Ising model on the triangular lattice, with J₁, J₂, J₄, J₅ and J₆

The infinite triangular lattice consists of the integer points (x, y), with metric R² = x² + xy + y². Each site has a spin σ = ±1, and H = Σ J σᵢσⱼ, counting each pair once, with couplings labelled by symmetry class.

class | R² | example | pairs per site
1 | 1 | (0,0) to (1,0) | 3
2 | 3 | (0,0) to (1,1) | 3
4 | 7 | (0,0) to (2,1) | 6
5 | 9 | (0,0) to (3,0) | 3
6 | 12 | (0,0) to (2,2) | 3

Bound the ground-state energy per site, E₀, for (J₁, J₂, J₄, J₅, J₆) = (5, 1, −1, 1, 1), (4, −2, 2, 2, 1), (−6, 4, 1, 1, −1) and (3, 3, 1, 1, 3).

With spatial averages C = ⟨σᵢσⱼ⟩, the energy per site is E = 3J₁C₁ + 3J₂C₂ + 6J₄C₄ + 3J₅C₅ + 3J₆C₆. An inequality that holds in every state of a small cluster can be averaged over all the cluster's symmetry images. That makes it a linear constraint on these moments in any configuration, periodic or not. Below, a, b, c, … are the values on a cluster's sites, in order, and brackets give the classes of their pairs. Each step adds a constraint that the last optimum violates, and minimizes E again. The steps were picked from a wider search, with the final certificate known.

For (5, 1, −1, 1, 1), E = 15C₁ + 3C₂ − 6C₄ + 3C₅ + 3C₆. Term by term, E ≥ −30 at the moments (C₁, C₂, C₄, C₅, C₆) = (−1, −1, 1, −1, −1).
On the equilateral triangle a (0,0), b (1,0), c (0,1) [all pairs in class 1], ⟨(a+b+c)²⟩ = 3 + 6C₁ ≥ 1, as the sum is odd, so L₁ = 1 + 3C₁ ≥ 0. It was −2 at the last optimum; now linear programming gives E ≥ −20 at (−1/3, −1, 1, −1, −1).
On the triangle a (1,−2), b (3,0), c (0,1) [ac, bc in class 4; ab in 6], (a+b−c)² ≥ 1 gives L₂ = 1 − 2C₄ + C₆ ≥ 0. It was −2; now E ≥ −14 at (−1/3, −1, 1, −1, 1).
On (0,0), (3,0), (0,3) [all pairs in class 5], (a+b+c)² ≥ 1 gives L₃ = 1 + 3C₅ ≥ 0. It was −2; now E ≥ −12 at (−1/3, −1, 1, −1/3, 1).
On (1,0), (3,1), (0,2) [ac in 2; ab, bc in 4], (a−b+c)² ≥ 1 gives L₄ = 1 + C₂ − 2C₄ ≥ 0. It was −2, but (−1/3, −1, 0, −1/3, −1) still reaches −12.
On (2,−2), (−2,0), (0,2) [all pairs in class 6], (a+b+c)² ≥ 1 gives L₅ = 1 + 3C₆ ≥ 0. It was −2; now E ≥ −10 at (−1/3, −1, 0, −1/3, −1/3).
On a (2,−1), b (0,0), c (3,0), d (2,2), e (0,3) [ab, ac, cd, de in 2; ad, bc, be, ce in 5; ae, bd in 6], ⟨(a+b+c+d+e)²⟩ = 5 + 8C₂ + 8C₅ + 4C₆ ≥ 1, so L₆ = 1 + 2C₂ + 2C₅ + C₆ ≥ 0. It was −2; now E ≥ −28/3 at (−1/3, −1/9, 4/9, −1/3, −1/9).
On (0,0), (2,1), (1,2) [bc in 1; ab, ac in 4], (b+c−a)² ≥ 1 gives L₇ = 1 + C₁ − 2C₄ ≥ 0. It was −2/9; now E ≥ −9 at (−1/3, −1/3, 1/3, 0, −1/3).
On a (2,−2), b (−1,0), c (0,0), d (1,0), e (2,0), f (0,1), g (1,1) [bc, cd, cf, de, df, dg, eg, fg in 1; ad, bf, cg, ef in 2; ac, ae, bd, ce in a further class 3, with R² = 4; ab, af, ag, bg in 4; be in 5], ⟨(b+c+d+e+f+g−a)²⟩ = 7 + 16C₁ + 4C₂ − 4C₄ + 2C₅ ≥ 1, so L₈ = 3 + 8C₁ + 2C₂ − 2C₄ + C₅ ≥ 0. It was −1; now E ≥ −8 at (−1/3, 1/3, 1/3, −1/3, −1/3).
The certificate is E + 8 = L₁ + (3/2)L₂ + (1/2)L₃ + (1/2)L₅ + (3/2)L₈, in which no term is negative. From above, a search of periodic cells suggests σ = −1 only where x − y ≡ 0, 1 mod 4 (4-site cell). Per cell 8 of 12, 4 of 12, 8 of 24, 8 of 12 and 8 of 12 pairs are antiparallel, which matches the optimum, so E₀ = −8.
Relative to the ordering energy (a uniformly random configuration’s energy minus this one’s), 8, the gap went 275%, 150%, 75%, 50%, 50%, 25%, 17%, 13%, 0, and dropping one constraint reopens it to 3.6% (L₁), 13% (L₃), 6.3% (L₅) or 13% (L₈). Dropping just L₂ costs nothing. For general couplings the multipliers are J₁ − 4J₂ on L₁, (−3J₂ − 6J₄)/2 on L₂, (2J₅ − J₂)/2 on L₃, (J₂ + 2J₄ + 2J₆)/2 on L₅ and 3J₂/2 on L₈. Varying J₅ alone, the proof holds for J₅ ≥ 1/2.

For (4, −2, 2, 2, 1), E = 12C₁ − 6C₂ + 12C₄ + 6C₅ + 3C₆. With L₁ to L₈, E ≥ −25 at (−1/3, 1, −1, −1/3, −1/3).
On (3,0), (0,1), (1,3) [all pairs in class 4], (a+b+c)² ≥ 1 gives L₉ = 1 + 3C₄ ≥ 0. It was −2; now E ≥ −17 at (−1/3, 1, −1/3, −1/3, −1/3).
On (0,0), (1,1), (2,2) [ab, bc in 2; ac in 6], (a−b+c)² ≥ 1 gives L₁₀ = 1 − 2C₂ + C₆ ≥ 0. It was −4/3; now E ≥ −13 at (−1/3, 1, −1/3, −1/3, 1).
On (0,0), (3,0), (1,1) [ac, bc in 2; ab in 5], (a+b−c)² ≥ 1 gives L₁₁ = 1 − 2C₂ + C₅ ≥ 0. It was −4/3, but (−1/3, 1/3, −1/3, −1/3, −1/3) still reaches −13.
On a (0,0), b (2,0), c (−1,1), d (2,1), e (0,2) [ac, bd in 1; ce, de in 2; ab, ae, be in 3; ad, bc in 4; cd in 5], ⟨(a+b+c+d−e)²⟩ = 5 + 4C₁ − 4C₂ + 4C₄ + 2C₅ − 2C₃ ≥ 1, so 2 + 2C₁ − 2C₂ + 2C₄ + C₅ − C₃ ≥ 0. On a (0,−1), b (−1,0), c (2,0), d (1,1), e (0,2) [ab, cd, de in 1; ce in 3; ac, ad, bd, be in 4; ae, bc in 5], ⟨(a+b+c+d+e)²⟩ = 5 + 6C₁ + 8C₄ + 4C₅ + 2C₃ ≥ 1, so 2 + 3C₁ + 4C₄ + 2C₅ + C₃ ≥ 0. Adding these two cancels C₃ and leaves L₁₂ = 4 + 5C₁ − 2C₂ + 6C₄ + 3C₅ ≥ 0. It was −4/3; now E ≥ −31/3 at (−1/3, 1/3, −1/3, 1/9, −1/3).
The certificate is E + 31/3 = (2/3)L₁ + (2/3)L₅ + L₁₀ + 2L₁₂. Take σ = −1 only where x − y ≡ 0, 1, 3, 5, 8, 10 mod 12 (12-site cell). Per cell 24 of 36, 12 of 36, 40 of 72, 24 of 36 and 24 of 36 pairs are antiparallel, and the moments are (−1/3, 1/3, −1/9, −1/3, −1/3), so E₀ = −31/3.
Relative to the ordering energy, 31/3, the gap went 142%, 65%, 26%, 26%, 0, and dropping one constraint reopens it to 5.4% (L₁), 11% (L₅), 6.5% (L₁₀) or 26% (L₁₂). The simpler choice of σ = −1 only where x − y ≡ 0, 1, 3, 6 mod 8 (8-site cell) has moments (−1/3, 2/3, −1/3, 1/3, 1/3), so the certificate's nonzero term is L₅ = 2, and it lies (2/3)·2 = 4/3 above the lower bound.

For (−6, 4, 1, 1, −1), E = −18C₁ + 12C₂ + 6C₄ + 3C₅ − 3C₆. With L₁ to L₁₂, E ≥ −35 at (1, −1, −1/3, 0, 1).
On (0,0), (1,0), (1,1) [ab, bc in 1; ac in 2], (a−b+c)² ≥ 1 gives L₁₃ = 1 − 2C₁ + C₂ ≥ 0. It was −2; now E ≥ −17 at (1/6, −2/3, −1/3, −1/3, 1).
On (2,0), (0,1), (1,2) [all pairs in class 2], (a+b+c)² ≥ 1 gives L₁₄ = 1 + 3C₂ ≥ 0. It was −1; now E ≥ −16 at (1/3, −1/3, −1/3, −1/3, 1).
On (0,0), (1,0), (2,2) [ab in 1; bc in 4; ac in 6], (b+c−a)² ≥ 1 gives L₁₅ = 1 − C₁ + C₄ − C₆ ≥ 0. It was −2/3; now E ≥ −14 at (1/3, −1/3, −1/3, −1/3, 1/3).
On a (0,−1), b (3,−1), c (0,0), d (1,0), e (−1,1), f (0,1), g (−3,2), k (0,2), add these lines, whose means follow the arrows:
  −2(ac + cd + ce + df + ef + fk) → −12C₁
  2(ad + ae + de + dk + ek) − (bd + eg) → 8C₂
  bc + bf + cg + fg → 4C₄
  2ak → 2C₅
  −(be + dg) → −2C₆
Over 2⁸ states the least sum is −8, so L₁₆ = 4 − 6C₁ + 4C₂ + 2C₄ + C₅ − C₆ ≥ 0. It was −2/3; now E ≥ −12 at (5/9, 1/9, −1/3, −1/3, 1/9).
The certificate is E + 12 = 3L₁₆. Take σ = −1 only at (0,0), (1,0), (0,1), (1,1), (2,1), (3,1), (1,2), (1,3), with periods (2,2), (4,−4) (16-site cell). Per cell 16 of 48, 28 of 48, 64 of 96, 32 of 48 and 16 of 48 pairs are antiparallel, and the moments are (1/3, −1/6, −1/3, −1/3, 1/3), so E₀ = −12.
Relative to the ordering energy, 12, the gap went 192%, 42%, 33%, 17%, 0, and dropping one constraint reopens it to 17% (L₁₆). The simpler choice of σ = −1 only where 3x − y ≡ 0, 1, 3, 4, 7, 8, 11 mod 14 (14-site cell) has moments (5/21, −5/21, −1/7, −1/3, 13/21), so the certificate's nonzero term is L₁₆ = 8/21, and it lies 3·(8/21) = 8/7 above the lower bound.

For (3, 3, 1, 1, 3), E = 9C₁ + 9C₂ + 6C₄ + 3C₅ + 9C₆. With L₁ to L₁₆, E ≥ −11 at (−1/3, −1/3, −1/3, 0, −1/3).
On a (2,−1), b (0,0), c (1,0), d (3,0), e (−2,1), f (1,1), g (−1,2), k (0,2), l (2,2), m (0,3), add:
  4(ac + cf + fk + km) + 2(bc + gk) → 20C₁
  4(af + ck + fm) + 2(ab + be + bf + eg + fg + gm) → 24C₂
  4(ak + ce + cm + ek) → 16C₄
  4ef + 2(ag + bm) → 8C₅
  4(ae + am + em) + bl + dg → 14C₆
  bk + cg − (cd + kl) → 0, in class 3
Over 2¹⁰ states the least sum is −14, so L₁₇ = 7 + 10C₁ + 12C₂ + 8C₄ + 4C₅ + 7C₆ ≥ 0. It was −16/3; now E ≥ −7 at (−1/3, −1/3, −1/6, 1, −1/3).
The certificate is E + 7 = (1/2)L₁ + (5/4)L₅ + (3/4)L₁₇. Take σ = −1 only where 3x − y ≡ 0, 1, 2, 3 mod 8 (8-site cell). Per cell 16 of 24, 12 of 24, 24 of 48, 16 of 24 and 16 of 24 pairs are antiparallel, and the moments are (−1/3, 0, 0, −1/3, −1/3), so E₀ = −7.
Relative to the ordering energy, 7, the gap went 57%, 0, and dropping one constraint reopens it to 5.3% (L₁), 36% (L₅) or 57% (L₁₇). The simpler choice of σ = −1 only where y ≡ 0, 1 mod 4 (4-site cell) has moments (1/3, −1/3, −1/3, 1/3, −1/3), so the certificate's nonzero terms are L₁ = 2 and L₁₇ = 8/3, and it lies (1/2)·2 + (3/4)·(8/3) = 3 above the lower bound.

The searches whose results were kept took 1 s.